The second gap of the optical superlattice 1.5 cos 2x − 5 cos 6x

An atom on the infinite line has H = −d²/dx² + V with V = 1.5 cos 2x − 5 cos 6x, of period π, in recoil units. Bound the gap between bands 2 and 3.

Bounds are rounded outwards (lower ones down, upper ones up). Percentages, and bounds on the gap for this V, come from the printed numbers.

V is even, so by Floquet theory gap n lies between the levels aₙ and bₙ that grow out of cos nx and sin nx. Here they are a₂ and b₂, of period π. Subdividing the period proves V ≥ v = −5.77, against −6.5 from the amplitudes alone.

a₂ is the second level among 1, cos 2x, cos 4x, …, where
V × 1 = 1.5 cos 2x − 5 cos 6x
V cos 2x = 0.75 − 1.75 cos 4x − 2.5 cos 8x
V cos 4x = −1.75 cos 2x + 0.75 cos 6x − 2.5 cos 10x
V cos 6x = −2.5 + 0.75 cos 4x + 0.75 cos 8x − 2.5 cos 12x
Twice the mean of f(H − E)g, for f and g up to cos 6x, is the matrix

  [−2E, 1.5, 0, −5]
  [1.5, 4 − E, −1.75, 0]
  [0, −1.75, 16 − E, 0.75]
  [−5, 0, 0.75, 36 − E]

At E = 4.01 its pivots in Gaussian elimination (exact in sign) are −8.02, 0.271, 0.670 and −10.0. As two are negative, min–max gives a₂ < 4.01. On the omitted waves H − E ≥ q² + v − E, where q ≥ 8 is the wave number. So the Schur complement is at least the matrix minus Σ uuᵀ/(q² + v − E), with u each wave's column of couplings. For the lower bound take E = 3.89:

omitted | u | denominator
cos 8x | (0, −2.5, 0, 0.75) | 64 − 5.77 − 3.89 = 54.34
cos 10x | (0, 0, −2.5, 0) | 100 − 5.77 − 3.89 = 90.34
cos 12x | (0, 0, 0, −2.5) | 144 − 5.77 − 3.89 = 134.34

The entries that change are
(2, 2): 0.11 − 6.25/54.34 ≈ −0.00502
(2, 4): 0 + 1.875/54.34 ≈ 0.03450
(3, 3): 12.11 − 6.25/90.34 ≈ 12.04082
(4, 4): 32.11 − 0.5625/54.34 − 6.25/134.34 ≈ 32.05312

The pivots become −7.78, 0.284, 1.26 and 12.7. As only one is negative, a₂ ≥ 3.89.

b₂ is the lowest level among sin 2x, sin 4x, sin 6x, …, where
V sin 2x = 3.25 sin 4x − 2.5 sin 8x
V sin 4x = 3.25 sin 2x + 0.75 sin 6x − 2.5 sin 10x
V sin 6x = 0.75 sin 4x + 0.75 sin 8x − 2.5 sin 12x
V sin 8x = −2.5 sin 2x + 0.75 sin 6x + 0.75 sin 10x − 2.5 sin 14x
Up to sin 8x the matrix is

  [4 − E, 3.25, 0, −2.5]
  [3.25, 16 − E, 0.75, 0]
  [0, 0.75, 36 − E, 0.75]
  [−2.5, 0, 0.75, 64 − E]

At E = 3.08 its pivots are 0.920, 1.44, 32.5 and −0.530. As one is negative, b₂ < 3.08. For the lower bound take E = 3.07:

omitted | u | denominator
sin 10x | (0, −2.5, 0, 0.75) | 100 − 5.77 − 3.07 = 91.16
sin 12x | (0, 0, −2.5, 0) | 144 − 5.77 − 3.07 = 135.16
sin 14x | (0, 0, 0, −2.5) | 196 − 5.77 − 3.07 = 187.16

The entries that change are
(2, 2): 12.93 − 6.25/91.16 ≈ 12.86144
(2, 4): 0 + 1.875/91.16 ≈ 0.02057
(3, 3): 32.93 − 6.25/135.16 ≈ 32.88376
(4, 4): 60.93 − 0.5625/91.16 − 6.25/187.16 ≈ 60.89044

The pivots become 0.930, 1.50, 32.5 and 2.78. As none is negative, b₂ ≥ 3.07.

So 0.81 ≤ a₂ − b₂ ≤ 0.94. With other numbers of waves in each sector:

waves | b₂ | a₂ | uncertainty/gap | time
2 | [3.06, 3.18] | [3.68, 4.27] | 85% | 2 ms
3 | [3.06, 3.18] | [3.89, 4.03] | 31% | 2 ms
4 | [3.0746, 3.0792] | [3.89, 4.01] | 15% | 2 ms
5 | [3.074873, 3.074930] | [3.9100, 3.9113] | 0.16% | 2 ms
6 | [3.074873, 3.074928] | [3.910137, 3.910213] | 0.016% | 2 ms
7 | [3.0748749, 3.0748761] | [3.910139, 3.910192] | 0.0065% | 2 ms
8 | [3.07487495, 3.07487497] | [3.91014070, 3.91014096] | 3.4×10⁻⁵% | 2 ms

The gap therefore lies in [0.83526573, 0.83526601].

Perturbatively, a₂ − b₂ is about twice the amplitude for scattering from wave number −2 to 2. Keeping only forward steps:
−2 → 0 → 2: 0.75×0.75/4 ≈ 0.1406
Twice that is about 0.281, which is 0.336 times the true value.

Changing one amplitude:

amplitude of cos 6x | a₂ − b₂
5 | [−0.280, −0.279]
0 | [0.265, 0.266]
−2.5 | [0.565, 0.566]
−5 | [0.835, 0.836]
−10 | [1.23, 1.24]
−15 | [1.47, 1.48]

The change of sign proves that gap 2 closes for some amplitude between 0 and 5.